Local energies for the spin-1/2 XXZ model on a graph of eight sites and ten bonds

The bonds ⟨ij⟩ are 1–2, 1–3, 2–4, 2–5, 3–6, 3–7, 4–7, 5–6, 5–8, 7–8. H = Σ J [Δ SᵢᶻSⱼᶻ − SᵢˣSⱼˣ − SᵢʸSⱼʸ], in the sector whose total Sᶻ is N below its maximum. Enclose the lowest eigenvalue E₀ for
  (a) N = 4; J = 4; Δ = −2
  (b) N = 4; J = 4; Δ = 4
  (c) N = 4; J = 4; Δ = −1/2

Bounds are rounded outwards (lower ones down, upper ones up). Percentages come from the rounded numbers as printed.

(a) No off-diagonal element is positive, so by Perron–Frobenius some ground state is nonnegative and has every symmetry. Up to the site permutations (1 4 8 6)(2 7 5 3) and (1 4)(3 7)(6 8), and flipping all spins, the amplitudes (with their weights) are ψ₁ on ↓↓↓↓↑↑↑↑ (8), ψ₂ on ↓↓↓↑↓↑↑↑ (16), ψ₃ on ↓↓↓↑↑↑↑↓ (8), ψ₄ on ↓↓↑↓↓↑↑↑ (8), ψ₅ on ↓↓↑↑↓↑↓↑ (16), ψ₆ on ↓↓↑↑↓↑↑↓ (4), ψ₇ on ↓↓↑↑↑↓↓↑ (8), ψ₈ on ↓↑↑↓↑↓↑↓ (2). The weight w counts the configurations that share an amplitude. H is symmetric for the squared norm Σ wψ², and ⟨H⟩ = Σ wψ(Hψ)/Σ wψ². On the amplitudes, H acts as
  (Hψ)₁ = −6ψ₁ − 4ψ₂ − 2ψ₇
  (Hψ)₂ = −2ψ₁ − 2ψ₃ − 2ψ₄ − 2ψ₅ − 2ψ₇
  (Hψ)₃ = −4ψ₂ − 4ψ₅
  (Hψ)₄ = −4ψ₂ − 4ψ₄ − 4ψ₅
  (Hψ)₅ = −2ψ₂ − 2ψ₃ − 2ψ₄ + 8ψ₅ − 2ψ₆ − 4ψ₇ − 2ψ₈
  (Hψ)₆ = −8ψ₅ − 4ψ₆
  (Hψ)₇ = −2ψ₁ − 4ψ₂ − 8ψ₅ + 10ψ₇
  (Hψ)₈ = −16ψ₅ + 12ψ₈
The row sums are −12, −10, −8, −12, −6, −12, −4, −4, so E₀ ≥ −12 (Gershgorin).

For any positive ψ, the lowest level is a weighted average of the entry-by-entry ratios Hψ/ψ, as the overlap of ψ with that nonnegative ground state shows. So the least ratio is a lower bound (Barta), while ⟨H⟩ is an upper bound. ψ = (4, 3, 2, 4, 2, 3, 2, 2) gives Hψ = (−40, −28, −20, −36, −20, −28, −16, −8), with ratios of about −10, −9.33, −10, −9, −10, −9.33, −8, −4. The least gives E₀ ≥ −10, and ⟨H⟩ = (−1280 − 1344 − 320 − 1152 − 640 − 336 − 256 − 32)/(128 + 144 + 32 + 128 + 64 + 36 + 32 + 8) = −1340/143 ≤ −9.3706.

ψ = (18, 12, 9, 15, 8, 12, 8, 6) gives Hψ = (−172, −116, −80, −140, −76, −112, −68, −56), with ratios of about −9.56, −9.67, −8.89, −9.33, −9.5, −9.33, −8.5, −9.33. The least gives E₀ ≥ −29/3 ≥ −9.6667, and ⟨H⟩ = (−24768 − 22272 − 5760 − 16800 − 9728 − 5376 − 4352 − 672)/(2592 + 2304 + 648 + 1800 + 1024 + 576 + 512 + 72) ≤ −9.4172.

Hence −9.6667 ≤ E₀ ≤ −9.4172, a gap of 4.6% of the trial energy's depth below the best unsymmetrized configuration (at −4). Numerically (uncertified) E₀ ≈ −9.4241, so the lower bound has 97% of the slack.

(b) Now
  (Hψ)₁ = 6ψ₁ − 4ψ₂ − 2ψ₇
  (Hψ)₂ = −2ψ₁ − 2ψ₃ − 2ψ₄ − 2ψ₅ − 2ψ₇
  (Hψ)₃ = −4ψ₂ − 12ψ₃ − 4ψ₅
  (Hψ)₄ = −4ψ₂ + 8ψ₄ − 4ψ₅
  (Hψ)₅ = −2ψ₂ − 2ψ₃ − 2ψ₄ − 16ψ₅ − 2ψ₆ − 4ψ₇ − 2ψ₈
  (Hψ)₆ = −8ψ₅ + 8ψ₆
  (Hψ)₇ = −2ψ₁ − 4ψ₂ − 8ψ₅ − 26ψ₇
  (Hψ)₈ = −16ψ₅ − 24ψ₈
The row sums are 0, −10, −20, 0, −30, 0, −40, −40, so E₀ ≥ −40.

ψ = (1, 1, 1, 1, 2, 1, 4, 4) gives Hψ = (−6, −18, −24, −4, −64, −8, −126, −128), with ratios −6, −18, −24, −4, −32, −8, −31.5, −32. The least gives E₀ ≥ −32, and ⟨H⟩ = (−48 − 288 − 192 − 32 − 2048 − 32 − 4032 − 1024)/(8 + 16 + 8 + 8 + 64 + 4 + 128 + 32) = −1924/67 ≤ −28.7164.

ψ = (1, 2, 2, 1, 7, 2, 14, 17) gives Hψ = (−30, −50, −60, −28, −216, −40, −430, −520), with ratios of about −30, −25, −30, −28, −30.86, −20, −30.71, −30.59. The least gives E₀ ≥ −216/7 ≥ −30.8572, and ⟨H⟩ = (−240 − 1600 − 960 − 224 − 24192 − 320 − 48160 − 17680)/(8 + 64 + 32 + 8 + 784 + 16 + 1568 + 578) ≤ −30.5349.

Hence −30.8572 ≤ E₀ ≤ −30.5349, a gap of 4.9% of the trial energy's depth below the best unsymmetrized configuration (at −24). Numerically E₀ ≈ −30.5739, so the lower bound has 88% of the slack.

(c) Now
  (Hψ)₁ = −3ψ₁ − 4ψ₂ − 2ψ₇
  (Hψ)₂ = −2ψ₁ − 2ψ₃ − 2ψ₄ − 2ψ₅ − 2ψ₇
  (Hψ)₃ = −4ψ₂ − 3ψ₃ − 4ψ₅
  (Hψ)₄ = −4ψ₂ − ψ₄ − 4ψ₅
  (Hψ)₅ = −2ψ₂ − 2ψ₃ − 2ψ₄ + 2ψ₅ − 2ψ₆ − 4ψ₇ − 2ψ₈
  (Hψ)₆ = −8ψ₅ − ψ₆
  (Hψ)₇ = −2ψ₁ − 4ψ₂ − 8ψ₅ + ψ₇
  (Hψ)₈ = −16ψ₅ + 3ψ₈
The row sums are −9, −10, −11, −9, −12, −9, −13, −13, so E₀ ≥ −13.

ψ = (3, 4, 5, 4, 5, 4, 5, 6) gives Hψ = (−35, −44, −51, −40, −56, −44, −57, −62), with ratios of about −11.67, −11, −10.2, −10, −11.2, −11, −11.4, −10.33. The least gives E₀ ≥ −35/3 ≥ −11.6667, and ⟨H⟩ = (−840 − 2816 − 2040 − 1280 − 4480 − 704 − 2280 − 744)/(72 + 256 + 200 + 128 + 400 + 64 + 200 + 72) = −949/87 ≤ −10.9080.

ψ = (10, 12, 14, 11, 15, 12, 16, 17) gives Hψ = (−110, −132, −150, −119, −166, −132, −172, −189), with ratios of about −11, −11, −10.71, −10.82, −11.07, −11, −10.75, −11.12. The least gives E₀ ≥ −189/17 ≥ −11.1177, and ⟨H⟩ = (−8800 − 25344 − 16800 − 10472 − 39840 − 6336 − 22016 − 6426)/(800 + 2304 + 1568 + 968 + 3600 + 576 + 2048 + 578) ≤ −10.9334.

Hence −11.1177 ≤ E₀ ≤ −10.9334, a gap of 1.9% of the trial energy's depth below the best unsymmetrized configuration (at −1). Numerically E₀ ≈ −10.9350, so the lower bound has over 99% of the slack.